Heat-bath dynamics of the 4-state Potts chain

Each site of an infinite chain has one of the colours a, b, c, d. A configuration's weight has a factor 1/2 for each pair of equal neighbours and 1/2 for each a. At rate 1 each site is redrawn given all the others. Bound the generator's gap Δ in equilibrium.

All bounds are rounded outwards (lower ones down, upper ones up). The percentage width comes from the printed bounds, as does the percentage after “at least”, which is rounded down.

Minus the generator is H = Σhᵢ, with projectors hᵢ = 1 − (conditional average over site i). In each context, with a dot for that site, the odds of a:b:c:d are
1:8:8:8 in a·a
1:2:4:4 in a·b b·a
1:4:2:4 in a·c c·a
1:4:4:2 in a·d d·a
2:1:4:4 in b·b
1:1:1:2 in b·c c·b
1:1:2:1 in b·d d·b
2:4:1:4 in c·c
1:2:1:1 in c·d d·c
2:4:4:1 in d·d

Path coupling gives Δ ≥ κ if a one-site difference between two copies always heals faster, by κ, than it spreads. The difference heals at rate 1, and spreads at the total variation by which it shifts a neighbour's law. When the site beyond is a, b, c, d, that is:
difference | either side | worst total
a/b | 38/275, 1/11, 9/55, 9/55 | 18/55
a/c | 38/275, 9/55, 1/11, 9/55 | 18/55
a/d | 38/275, 9/55, 9/55, 1/11 | 18/55
b/c | 2/11, 9/55, 9/55, 1/5 | 2/5
b/d | 2/11, 9/55, 1/5, 9/55 | 2/5
c/d | 2/11, 1/5, 9/55, 9/55 | 2/5
So κ = 1 − 2/5 = 3/5.

H² is H plus anticommutators, and only nearby ones can be negative. They obey {hᵢ,hⱼ} ≥ −c(hᵢ + hⱼ), with c the largest canonical correlation below 1 between the two sites, given the rest. The leading cases, one for each nonzero value:
context | joint weights | c²
a··a | [[1,8,8,8], [8,16,32,32], [8,32,16,32], [8,32,32,16]] | (75625x − 196)(121x − 4)² = 0, x = 4/121
a··b | [[1,2,4,4], [8,4,16,16], [8,8,8,16], [8,8,16,8]] | 2/55
b··b | [[1,2,4,4], [2,1,4,4], [4,4,4,8], [4,4,8,4]] | (121x − 1)(3025x − 49)(25x − 1) = 0, x = 1/25
b··c | [[1,4,2,4], [2,2,2,4], [4,8,2,8], [4,8,4,4]] | 0.0309
So c ≤ 1/5: H² ≥ (1 − 2c)H gives Δ ≥ 3/5.

The transfer matrix on a, b, c, d is [[1,4,4,4], [2,2,4,4], [2,4,2,4], [2,4,4,2]]/4. From (2x + 1)²(8x² − 22x − 7) = 0 its top eigenvalue is (11 + √177)/8, with left vector (1, 1.859, 1.859, 1.859) and right (1, 0.9293, 0.9293, 0.9293). Unrounded, these give P(aa) = 0.0133, P(ab) = 0.0495, P(ac) = 0.0495, P(ad) = 0.0495, P(ba) = 0.0495, P(bb) = 0.0460, P(bc) = 0.0920, P(bd) = 0.0920, P(ca) = 0.0495, P(cb) = 0.0920, P(cc) = 0.0460, P(cd) = 0.0920, P(da) = 0.0495, P(db) = 0.0920, P(dc) = 0.0920, P(dd) = 0.0460, which add up to 1 before rounding.

Upper bounds. A test function Σₓe^(ikx)uₓ gives Δ ≤ f/S, its Dirichlet form over its variance, per site. Below, [w] is 1 where the string w occurs and 0 elsewhere. For u = [bc] at k = π, f sums probability × rate × |change|² over one direction of each move that contributes: a(b→a)c 0.01629 × 1/11 × 1; a(c→b)c 0.008144 × 4/11 × 1; a(d→b)c 0.01629 × 4/11 × 1; b(b→a)c 0.01514 × 1/5 × 1; b(c→a)a 0.01629 × 1/11 × 1; b(c→a)b 0.03027 × 2/11 × 1; b(c→a)c 0.01514 × 1/5 × 1; b(c→a)d 0.03027 × 1/5 × 1; b(c→b)a 0.01629 × 2/11 × 1; b(c→b)b 0.03027 × 1/11 × 1; b(c→b)c 0.01514 × 1/5 × 4; b(c→b)d 0.03027 × 1/5 × 1; b(d→b)c 0.03027 × 1/5 × 1; b(d→c)a 0.01629 × 4/11 × 1; b(d→c)b 0.03027 × 4/11 × 1; b(d→c)c 0.03027 × 1/5 × 1; b(d→c)d 0.01514 × 2/5 × 1; c(b→a)c 0.03027 × 2/11 × 1; c(c→b)c 0.007568 × 4/11 × 1; c(d→b)c 0.03027 × 4/11 × 1; d(b→a)c 0.03027 × 1/5 × 1; d(c→b)c 0.01514 × 2/5 × 1; d(d→b)c 0.01514 × 2/5 × 1. S is the Fourier sum of the covariances at all distances, and both come from unrounded values. The best few distinct bounds from each length of string, with k the best multiple of π/2 or π/3 for each u:
u | mean | covariance at distance 0, 1, … | k | S | f | Δ ≤
[a] | 0.162 | 0.136, −0.0129, 0.00122 | π | 0.1640 | 0.1331 | 0.812
[b] | 0.279 | 0.201, −0.0321, 0.00518 | π | 0.278 | 0.191 | 0.688
[a] − [b] | −0.118 | 0.427, −0.0535, 0.00721 | π | 0.5512 | 0.4127 | 0.749
[b] − [c] | 0 | 0.559, −0.0920, 0.0151 | π | 0.7790 | 0.5284 | 0.679
[ab] | 0.0495 | 0.0470, −0.00245, 0.000232 | π | 0.0524 | 0.0751 | 1.44
[bc] | 0.0920 | 0.0835, −0.00846, 0.00151 | π | 0.1041 | 0.1259 | 1.21
Optimizing u on 2, 3, 4 sites (12, 48, 192 parameters, 0.2 s) gives Δ ≤ 0.6784, 0.67743, 0.67743 at k = π.

Lower bounds. Let εₘ be the least nonzero level of m consecutive terms with the worst fixed boundary. Terms more than 1 apart commute, so their products are ≥ 0, and ‖h‖ ≤ 1. Squaring the block and adding its translates, as Knabe did, then gives Δ ≥ (mεₘ − 1)/(m − 1). Gosset and Mozgunov's weights j(m + 1 − j) on the terms give (25/21)(ε₄ − 1/5) at m = 4. A semidefinite program also finds a γ for which H² − γH splits into positive m-term pieces and positive distant products, so Δ ≥ γ.
m | largest matrix | εₘ ≥ | that boundary | Knabe | Gosset–Mozgunov | unknowns in the program | γ | seconds
2 | 16 | 4/5 | b…b | 3/5 | 3/5 | 96 | 0.661 | 0.1
3 | 64 | 0.7506 | b…b | 0.6259 | 0.625 | 1920 | 0.67644 | 3
4 | 256 | 0.7260 | b…b | 0.634 | 0.626 | – | not run | 0.4

So 0.67644 ≤ Δ ≤ 0.67743, a width of 0.15% of the upper bound. The level ε₄ exceeds Δ by at least 7.1%.